Concavity in a coupling for the transverse-field Ising model on a triangle with a tail

The bonds ⟨ij⟩ are 1–2, 1–3, 2–3, 3–4. With Pauli matrices, H = Σ J ZᵢZⱼ − Σ h Xᵢ. Bound the lowest eigenvalue E(h) over the whole range given, and at its midpoint the ground-state mean O of dH/dh, which is −Σ Xᵢ.
  (a) J = 1 on 1–2, −1 on 3–4 and −2 elsewhere; 2 ≤ h ≤ 6
  (b) J = −3; 1 ≤ h ≤ 3
  (c) J = 2 on 1–2 and 1 elsewhere; 3 ≤ h ≤ 5

Bounds are rounded outwards (lower ones down, upper ones up). Percentages come from the rounded numbers as printed.

(a) No off-diagonal element is positive, so by Perron–Frobenius some ground state is nonnegative and has every symmetry. Up to the site permutation (1 2), and flipping all spins, the amplitudes (with their weights) are ψ₁ on ↑↑↑↑ (2), ψ₂ on ↓↑↑↑ (4), ψ₃ on ↑↑↓↑ (2), ψ₄ on ↑↑↑↓ (2), ψ₅ on ↓↓↑↑ (2), ψ₆ on ↓↑↓↑ (4). The weight w counts the configurations that share an amplitude. H is symmetric for the squared norm Σ wψ², and ⟨H⟩ = Σ wψ(Hψ)/Σ wψ². On the amplitudes, H acts as
  (Hψ)₁ = −4ψ₁ − 2hψ₂ − hψ₃ − hψ₄
  (Hψ)₂ = −hψ₁ − 2ψ₂ − hψ₅ − 2hψ₆
  (Hψ)₃ = −hψ₁ + 6ψ₃ − hψ₅ − 2hψ₆
  (Hψ)₄ = −hψ₁ − 2ψ₄ − hψ₅ − 2hψ₆
  (Hψ)₅ = −2hψ₂ − hψ₃ − hψ₄ + 4ψ₅
  (Hψ)₆ = −2hψ₂ − hψ₃ − hψ₄

For any positive ψ, the lowest level is a weighted average of the entry-by-entry ratios Hψ/ψ, as the overlap of ψ with that nonnegative ground state shows. So the least ratio is a lower bound (Barta). Barta's bound at the two ends:
  at h = 2, ψ = (18, 13, 6, 13, 7, 10) gives Hψ = (−162, −116, −54, −116, −62, −90) and E ≥ −9
  at h = 6, ψ = (42, 38, 28, 38, 30, 35) gives Hψ = (−1020, −928, −684, −928, −732, −852) and E ≥ −171/7 ≥ −24.43
A minimum of linear functions is concave, so in between E lies above the chord through these bounds: E ≥ −1.285 − 3.8575h.

The trial state (13, 11, 7, 11, 8, 10) gives
  E ≤ [−1352 − 968 + 588 − 484 + 512 + (−1040 − 1804 − 574 − 902 − 640 − 1600)h]/(338 + 484 + 98 + 242 + 128 + 400) = (−1704 − 6560h)/1690,
so −16.715 ≤ E(4) ≤ −16.53. The midpoint's ground state is a trial state at both ends, so E(midpoint ± s) ≤ E(midpoint) ± sO. Thus (−24.43 + 16.53)/2 ≤ O ≤ (−16.53 + 9)/2, or −3.950 ≤ O ≤ −3.765. Numerically (uncertified) E(4) ≈ −16.541 and O ≈ −3.883, so the range is 4.8% of |O|.

(b) Now
  (Hψ)₁ = −12ψ₁ − 2hψ₂ − hψ₃ − hψ₄
  (Hψ)₂ = −hψ₁ − hψ₅ − 2hψ₆
  (Hψ)₃ = −hψ₁ + 6ψ₃ − hψ₅ − 2hψ₆
  (Hψ)₄ = −hψ₁ − 6ψ₄ − hψ₅ − 2hψ₆
  (Hψ)₅ = −2hψ₂ − hψ₃ − hψ₄
  (Hψ)₆ = −2hψ₂ − hψ₃ − hψ₄ + 6ψ₆

Barta's bound at the two ends:
  at h = 1, ψ = (56, 5, 4, 10, 2, 2) gives Hψ = (−696, −62, −38, −122, −24, −12) and E ≥ −87/7 ≥ −12.43
  at h = 3, ψ = (49, 15, 11, 24, 13, 9) gives Hψ = (−783, −240, −174, −384, −195, −141) and E ≥ −16
The chord gives E ≥ −10.645 − 1.785h.

The trial state (15, 3, 2, 5, 2, 1) gives
  E ≤ [−5400 + 48 − 300 + 24 + (−390 − 228 − 76 − 190 − 52 − 52)h]/(450 + 36 + 8 + 50 + 8 + 4) = (−5628 − 988h)/556,
so −14.215 ≤ E(2) ≤ −13.67. The ends then give (−16 + 13.67) ≤ O ≤ (−13.67 + 12.43), or −2.330 ≤ O ≤ −1.240. Numerically E(2) ≈ −13.694 and O ≈ −1.781, so the range is 61% of |O|.

(c) Now
  (Hψ)₁ = 5ψ₁ − 2hψ₂ − hψ₃ − hψ₄
  (Hψ)₂ = −hψ₁ − ψ₂ − hψ₅ − 2hψ₆
  (Hψ)₃ = −hψ₁ − ψ₃ − hψ₅ − 2hψ₆
  (Hψ)₄ = −hψ₁ + 3ψ₄ − hψ₅ − 2hψ₆
  (Hψ)₅ = −2hψ₂ − hψ₃ − hψ₄ + ψ₅
  (Hψ)₆ = −2hψ₂ − hψ₃ − hψ₄ − 3ψ₆

Barta's bound at the two ends:
  at h = 3, ψ = (25, 39, 39, 29, 33, 46) gives Hψ = (−313, −489, −489, −363, −405, −576) and E ≥ −163/13 ≥ −12.54
  at h = 5, ψ = (22, 29, 29, 24, 26, 32) gives Hψ = (−445, −589, −589, −488, −529, −651) and E ≥ −529/26 ≥ −20.35
The chord gives E ≥ −0.825 − 3.905h.

The trial state (6, 9, 9, 7, 8, 10) gives
  E ≤ [360 − 324 − 162 + 294 + 128 − 1200 + (−408 − 1224 − 612 − 476 − 544 − 1360)h]/(72 + 324 + 162 + 98 + 128 + 400) = (−904 − 4624h)/1184,
so −16.445 ≤ E(4) ≤ −16.38. The ends then give (−20.35 + 16.38) ≤ O ≤ (−16.38 + 12.54), or −3.970 ≤ O ≤ −3.840. Numerically E(4) ≈ −16.392 and O ≈ −3.913, so the range is 3.3% of |O|.